Blume–Emery–Griffiths model on the diamond lattice, with J₁, J₂, K₁, h and D

The infinite diamond lattice has sites (0,0,0), (1,1,1), repeated with periods (2,2,0), (2,0,2) and (0,2,2), with metric R² = x² + y² + z². Each site has a spin S = 0 or ±1, and H = Σ J SᵢSⱼ + Σ K Sᵢ²Sⱼ² + Σ D Sᵢ² − Σ h Sᵢ, counting each pair once, with couplings labelled by symmetry class.

class | R² | example | pairs per site
1 | 3 | (0,0,0) to (1,1,1) | 2
2 | 8 | (0,0,0) to (2,2,0) | 6

Bound the ground-state energy per site, E₀, for (J₁, J₂, K₁, h, D) = (3, 2, 1, 26, 7), (10, 4, 5, 99, 1), (5, 1, −1, 23, 2) and (12, 2, 5, 69, 6).

With spatial averages M = ⟨S⟩, Q = ⟨S²⟩, C = ⟨SᵢSⱼ⟩ and X = ⟨Sᵢ²Sⱼ²⟩, the energy per site is E = 2J₁C₁ + 6J₂C₂ + 2K₁X₁ − hM + DQ. An inequality that holds in every state of a small cluster can be averaged over all the cluster's symmetry images. That makes it a linear constraint on these moments in any configuration, periodic or not. Below, a, b, c, … are the values on a cluster's sites, in order, and brackets give the classes of their pairs. Each step adds a constraint that the last optimum violates, and minimizes E again. The steps were picked from a wider search, with the final certificate known.

For (3, 2, 1, 26, 7), E = −26M + 7Q + 6C₁ + 12C₂ + 2X₁. Term by term, E ≥ −44 at the moments (M, Q, C₁, C₂, X₁) = (1, 0, −1, −1, 0).
On the site a (0,0,0), the integer N = a has ⟨N⟩ = M and ⟨N²⟩ = Q, so N(N−1) ≥ 0 gives L₁ = −M + Q ≥ 0. It was −1 at the last optimum; now linear programming gives E ≥ −37 at (1, 1, −1, −1, 0).
On (0,0,0), (2,2,0) [in class 2], (a+b)(a+b−1) ≥ 0 gives L₂ = −M + Q + C₂ ≥ 0. It was −1; now E ≥ −25 at (1, 1, −1, 0, 0).
On (0,0,0), (1,1,1) [in class 1], (a+b−1)(a+b−2) ≥ 0 gives L₃ = 1 − 3M + Q + C₁ ≥ 0. It was −2; now E ≥ −47/3 at (1/3, 1, −1, −2/3, 0).
On the sites of L₃, (a+b)(a+b−1) ≥ 0 gives L₄ = −M + Q + C₁ ≥ 0. It was −1/3; now E ≥ −15 at (1/2, 1, −1/2, −1/2, 0).
On the regular tetrahedron a (0,0,0), b (−2,2,0), c (−2,0,2), d (0,2,2) [all pairs in class 2], N = a+b+c+d has ⟨N⟩ = 4M and ⟨N²⟩ = 4Q + 12C₂, so (N−1)(N−2) ≥ 0 gives L₅ = 1 − 6M + 2Q + 6C₂ ≥ 0. It was −3; now E ≥ −9 at (1/2, 1, −1/2, 0, 0).
On the tetrahedron a (0,0,0), b (2,2,0), c (1,1,1), d (2,0,2) [ac, bc, cd in class 1; ab, ad, bd in 2], N = a+b+c+d has ⟨N⟩ = 4M and ⟨N²⟩ = 4Q + 6C₁ + 6C₂, so (N−1)(N−2) ≥ 0 gives L₆ = 1 − 6M + 2Q + 3C₁ + 3C₂ ≥ 0. It was −3/2; now E ≥ −8 at (3/4, 1, 1/4, 1/4, 0).
On the sites of L₃, −ab + a²b² ≥ 0 in all 3² states, so L₇ = −C₁ + X₁ ≥ 0. It was −1/4; now E ≥ −15/2 at (3/4, 1, 1/4, 1/4, 1/4).
On the centred tetrahedron a (0,0,0), b (2,2,0), c (1,1,1), d (2,0,2), e (0,2,2) [ac, bc, cd, ce in 1; ab, ad, ae, bd, be, de in 2], N = a+b+c+d+e has ⟨N⟩ = 5M and ⟨N²⟩ = 5Q + 8C₁ + 12C₂, so (N−2)(N−3) ≥ 0 gives L₈ = 6 − 25M + 5Q + 8C₁ + 12C₂ ≥ 0. It was −11/4; now E ≥ −28/5 at (2/5, 2/5, 1/10, 1/10, 1/10).
The certificate is E + 28/5 = (7/4)L₁ + (1/10)L₅ + (2/5)L₆ + 2L₇ + (17/20)L₈, in which no term is negative. From above, a search of periodic cells suggests S = +1 where 2x + z ≡ 0, 2 mod 5; otherwise S = 0 (10-site cell). Per cell SᵢSⱼ sums to 2 over 20 and 6 over 60 pairs, which matches the optimum, so E₀ = −28/5.
Relative to the ordering energy (a uniformly random configuration’s energy minus this one’s), 50/9 + 28/5 = 502/45, the gap went 344%, 281%, 174%, 90%, 84%, 30%, 22%, 17%, 0, and dropping one constraint reopens it to 3.9% (L₁), 0.38% (L₅), 0.60% (L₆), 13% (L₇) or 17% (L₈). For general couplings the multipliers are (h + 3D − 4J₁ − 12J₂ − 4K₁)/4 on L₁, (14J₂ + D − 2J₁ − 2K₁ − h)/10 on L₅, (6J₁ + 8J₂ + 6K₁ − 2h + 2D)/5 on L₆, 2K₁ on L₇ and (3h − 4J₁ − 12J₂ − 4K₁ − 3D)/20 on L₈. Varying h alone, the proof holds for 61/3 ≤ h ≤ 27. Above 27 the structure is beaten by S = 0 where 2x + z ≡ 0, 2 mod 5; otherwise S = +1 (10-site cell), with moments (3/5, 3/5, 3/10, 3/10, 3/10).

For (10, 4, 5, 99, 1), E = −99M + Q + 20C₁ + 24C₂ + 10X₁. With L₁ to L₈, E ≥ −56 at (1, 1, 1, 1/2, 1).
On the sites of L₂, (a+b−1)(a+b−2) ≥ 0 gives L₉ = 1 − 3M + Q + C₂ ≥ 0. It was −1/2; now E ≥ −274/5 at (29/35, 1, 17/35, 17/35, 17/35).
On the sites of L₂, −a − b + ab ≥ −1 in all 3² states, so L₁₀ = 1 − 2M + C₂ ≥ 0. It was −6/35; now E ≥ −1246/23 at (17/23, 1, 5/23, 11/23, 5/23).
On the sites of L₃, −a² − b² + a²b² ≥ −1 in all 3² states, so L₁₁ = 1 − 2Q + X₁ ≥ 0. It was −18/23; now E ≥ −47 at (7/10, 7/10, 2/5, 2/5, 2/5).
On the sites of L₈, N = a+b+c+d+e has ⟨N⟩ = 5M and ⟨N²⟩ = 5Q + 8C₁ + 12C₂, so (N−3)(N−4) ≥ 0 gives L₁₂ = 12 − 35M + 5Q + 8C₁ + 12C₂ ≥ 0. It was −1; now E ≥ −46 at (4/5, 4/5, 3/5, 3/5, 3/5).
The certificate is E + 46 = (40/3)L₃ + (4/3)L₇ + 12L₁₀ + (26/3)L₁₁ + L₁₂. Take S = 0 where 2x + z ≡ 0 mod 5; otherwise S = +1 (10-site cell). Per cell SᵢSⱼ sums to 12 over 20 and 36 over 60 pairs, which matches the optimum, so E₀ = −46.
Relative to the ordering energy, 46/9 + 46 = 460/9, the gap went 20%, 17%, 16%, 2.0%, 0, and dropping one constraint reopens it to 5.9% (L₃), 1.3% (L₁₀), 12% (L₁₁) or 2.0% (L₁₂). Dropping just L₇ costs nothing. The simpler choice of S = 0 at (0,0,0); otherwise S = +1, with periods (4,0,0), (0,4,0), (0,0,4) (8-site cell) has moments (7/8, 7/8, 3/4, 3/4, 3/4), so the certificate's nonzero term is L₁₂ = 3/4, and it lies 3/4 above the lower bound.

For (5, 1, −1, 23, 2), E = −23M + 2Q + 10C₁ + 6C₂ − 2X₁. With L₁ to L₁₂, E ≥ −27/2 at (1/2, 1, −1/2, 1/2, 1).
On the sites of L₃, −a − b + a² + b² + ab − a²b² ≥ 0 in all 3² states, so L₁₃ = −2M + 2Q + C₁ − X₁ ≥ 0. It was −1/2; now E ≥ −11 at (1/3, 1, −1/3, 0, 1).
On the centred tetrahedron a (0,0,0), b (2,2,0), c (1,1,1), d (2,0,2), e (0,2,2), add these lines, whose means follow the arrows:
  −2(a + b + c + d + e) → −10M
  3c² + a² + b² + d² + e² → 7Q
  ac + bc + cd + ce → 4C₁
  ab + ad + ae + bd + be + de → 6C₂
  −(a²c² + b²c² + c²d² + c²e²) → −4X₁
Over 3⁵ states the least sum is −1, so L₁₄ = 1 − 10M + 7Q + 4C₁ + 6C₂ − 4X₁ ≥ 0. It was −2/3; now E ≥ −53/5 at (3/5, 1, 1/5, 1/5, 1).
The certificate is E + 53/5 = (1/5)L₈ + (32/5)L₁₁ + 6L₁₃ + (3/5)L₁₄ + (12/5)(1 − Q). Take S = −1 where 2x + z ≡ 0 mod 5; otherwise S = +1 (10-site cell). Per cell SᵢSⱼ sums to 4 over 20 and 12 over 60 pairs, which matches the optimum, so E₀ = −53/5.
Relative to the ordering energy, 4/9 + 53/5 = 497/45, the gap went 26%, 3.6%, 0, and dropping one constraint reopens it to 18% (L₁₁), 26% (L₁₃) or 3.6% (L₁₄). Dropping just L₈ costs nothing. For general couplings the multipliers are (h − 4J₁ − 2J₂)/5 on L₈, (42J₁ + 16J₂ + 10K₁ − 8h)/5 on L₁₁, 2J₁ − 4J₂ on L₁₃, (8J₁ + 9J₂ − 2h)/5 on L₁₄ and (7h − 28J₁ − 19J₂ − 20K₁ − 5D)/5 on (1 − Q). Varying J₂ alone, the proof holds for 2/3 ≤ J₂ ≤ 3/2. Above 3/2 the structure is beaten by S = −1 where z ≡ 0 mod 3; otherwise S = +1 (6-site cell), with moments (1/3, 1, −1/3, 1/9, 1).

For (12, 2, 5, 69, 6), E = −69M + 6Q + 24C₁ + 12C₂ + 10X₁. With L₁ to L₁₄, E ≥ −55/2 at (1/2, 1/2, 0, 1/3, 0).
On the sites of L₁₄, add:
  c − 6(a + b + d + e) → −23M
  −11c² → −11Q
  −(ac + bc + cd + ce) → −4C₁
  2(ab + ad + ae + bd + be + de) → 12C₂
  5(a²c² + b²c² + c²d² + c²e²) → 20X₁
Over 3⁵ states the least sum is −12, so L₁₅ = 12 − 23M − 11Q − 4C₁ + 12C₂ + 20X₁ ≥ 0. It was −1; now E ≥ −107/4 at (25/52, 27/52, −1/26, 25/78, 1/26).
On the tetrahedron a (−1,1,−1), b (0,0,0), c (2,2,0), d (1,1,1) [ab, bd, cd in 1; ad, bc in 2; ac in a further class 3, with R² = 11], N = a+b+c+d has ⟨N⟩ = 4M and ⟨N²⟩ = 4Q + 6C₁ + 4C₂ + 2C₃, so (N−2)(N−3) ≥ 0 gives 3 − 10M + 2Q + 3C₁ + 2C₂ + C₃ ≥ 0. On a (2,0,−2), b (−2,−2,0), c (0,0,0), d (−2,2,0), e (2,0,2) [ac, bc, cd, ce in 2; ae, bd in a further class 4, with R² = 16; ab, ad, be, de in a further class 6, with R² = 24], N = a+b−c+d+e has ⟨N⟩ = 3M and ⟨N²⟩ = 5Q − 8C₂ + 4C₄ + 8C₆, so (N−1)(N−2) ≥ 0 gives 2 − 9M + 5Q − 8C₂ + 4C₄ + 8C₆ ≥ 0. On a (0,0,0), b (4,0,0), c (2,2,0), d (1,1,1), e (2,0,2) [ad, cd, de in 1; ac, ae, bc, be, ce in 2; bd in 3; ab in 4], N = a−b+c+2d+e has ⟨N⟩ = 4M and ⟨N²⟩ = 8Q + 12C₁ + 2C₂ − 4C₃ − 2C₄, so (N−2)(N−3) ≥ 0 gives 3 − 10M + 4Q + 6C₁ + C₂ − 2C₃ − C₄ ≥ 0. On a (0,0,0), b (2,2,0), c (1,1,1), d (−2,0,2), e (0,2,2) [ac, bc, ce in 1; ab, ad, ae, be, de in 2; cd in 3; bd in 6], N = a+b+2c−d+e has ⟨N⟩ = 4M and ⟨N²⟩ = 8Q + 12C₁ + 2C₂ − 4C₃ − 2C₆, so (N−2)(N−3) ≥ 0 gives 3 − 10M + 4Q + 6C₁ + C₂ − 2C₃ − C₆ ≥ 0. Adding these four with weights 24, 1, 4 and 8 cancels C₃, C₄ and C₆ and leaves L₁₆ = 110 − 369M + 101Q + 144C₁ + 52C₂ ≥ 0. It was −23/6; now E ≥ −235/9 at (155/324, 1/2, −7/324, 53/144, 0).
On a (2,0,−2), b (−2,−2,0), c (0,0,0), d (−2,2,0), e (2,0,2) [ac, bc, cd, ce in 2; ae, bd in 4; ab, ad, be, de in 6], N = a+b−c+d+e has ⟨N⟩ = 3M and ⟨N²⟩ = 5Q − 8C₂ + 4C₄ + 8C₆, so (N−1)(N−2) ≥ 0 gives 2 − 9M + 5Q − 8C₂ + 4C₄ + 8C₆ ≥ 0. On a (1,−1,−1), b (0,0,0), c (2,2,0), d (1,1,1), e (2,0,2) [ab, bd, cd, de in 1; ad, bc, be, ce in 2; ac, ae in 3], N = a+b+c+2d+e has ⟨N⟩ = 6M and ⟨N²⟩ = 8Q + 14C₁ + 10C₂ + 4C₃, so (N−3)(N−4) ≥ 0 gives 6 − 21M + 4Q + 7C₁ + 5C₂ + 2C₃ ≥ 0. On a (0,0,0), b (4,0,0), c (2,2,0), d (1,1,1), e (2,0,2) [ad, cd, de in 1; ac, ae, bc, be, ce in 2; bd in 3; ab in 4], N = a−b+c+2d+e has ⟨N⟩ = 4M and ⟨N²⟩ = 8Q + 12C₁ + 2C₂ − 4C₃ − 2C₄, so (N−2)(N−3) ≥ 0 gives 3 − 10M + 4Q + 6C₁ + C₂ − 2C₃ − C₄ ≥ 0. On a (0,0,0), b (2,2,0), c (1,1,1), d (−2,0,2), e (0,2,2) [ac, bc, ce in 1; ab, ad, ae, be, de in 2; cd in 3; bd in 6], N = a+b+2c−d+e has ⟨N⟩ = 4M and ⟨N²⟩ = 8Q + 12C₁ + 2C₂ − 4C₃ − 2C₆, so (N−2)(N−3) ≥ 0 gives 3 − 10M + 4Q + 6C₁ + C₂ − 2C₃ − C₆ ≥ 0. Adding these four with weights 1, 12, 4 and 8 cancels C₃, C₄ and C₆ and leaves L₁₇ = 110 − 381M + 101Q + 156C₁ + 64C₂ ≥ 0. It was −19/12; now E ≥ −53015/2043 at (389/681, 1169/2043, 295/2043, 872/2043, 295/2043).
The certificate is E + 53015/2043 = (610/227)L₇ + (10990/2043)L₁₁ + (395/4086)L₁₅ + (463/12258)L₁₆ + (850/6129)L₁₇. Take S = 0 at (1,1,−3), (−2,0,−2), (0,0,0), (−2,2,0), (2,2,0), (0,4,0), (−2,0,2), (0,2,2), (1,−1,3), (3,1,3), (1,1,5), (−1,3,5), (3,3,5), (1,5,5), (3,1,7), (0,0,8); otherwise S = +1, with periods (4,4,0), (4,−4,0), (0,2,10) (40-site cell). Per cell SᵢSⱼ sums to 16 over 80 and 104 over 240 pairs, and the moments are (3/5, 3/5, 1/5, 13/30, 1/5), so −53015/2043 ≤ E₀ ≤ −129/5. The gap, (463/12258)·(8/15) + (850/6129)·(14/15) = 1528/10215, comes from L₁₆ = 8/15 and L₁₇ = 14/15. The search did not close it.
Relative to the ordering energy, 76/9 + 129/5 = 1541/45, the gap went 5.0%, 2.8%, 0.91%, 0.44%, and dropping one constraint widens it to 0.51% (L₇), 13% (L₁₁), 0.62% (L₁₅), 0.45% (L₁₆) or 0.91% (L₁₇). The simpler choice of S = 0 where 2x + 2y + z ≡ 0, 1, 3, 8, 10, 11 mod 16; otherwise S = +1 (16-site cell) has moments (5/8, 5/8, 1/4, 7/16, 1/4), so the certificate's nonzero terms are L₁₆ = 5/4 and L₁₇ = 2, and it lies (463/12258)·(5/4) + (850/6129)·2 = 5305/16344 above the lower bound.

The searches whose results were kept took 3 s.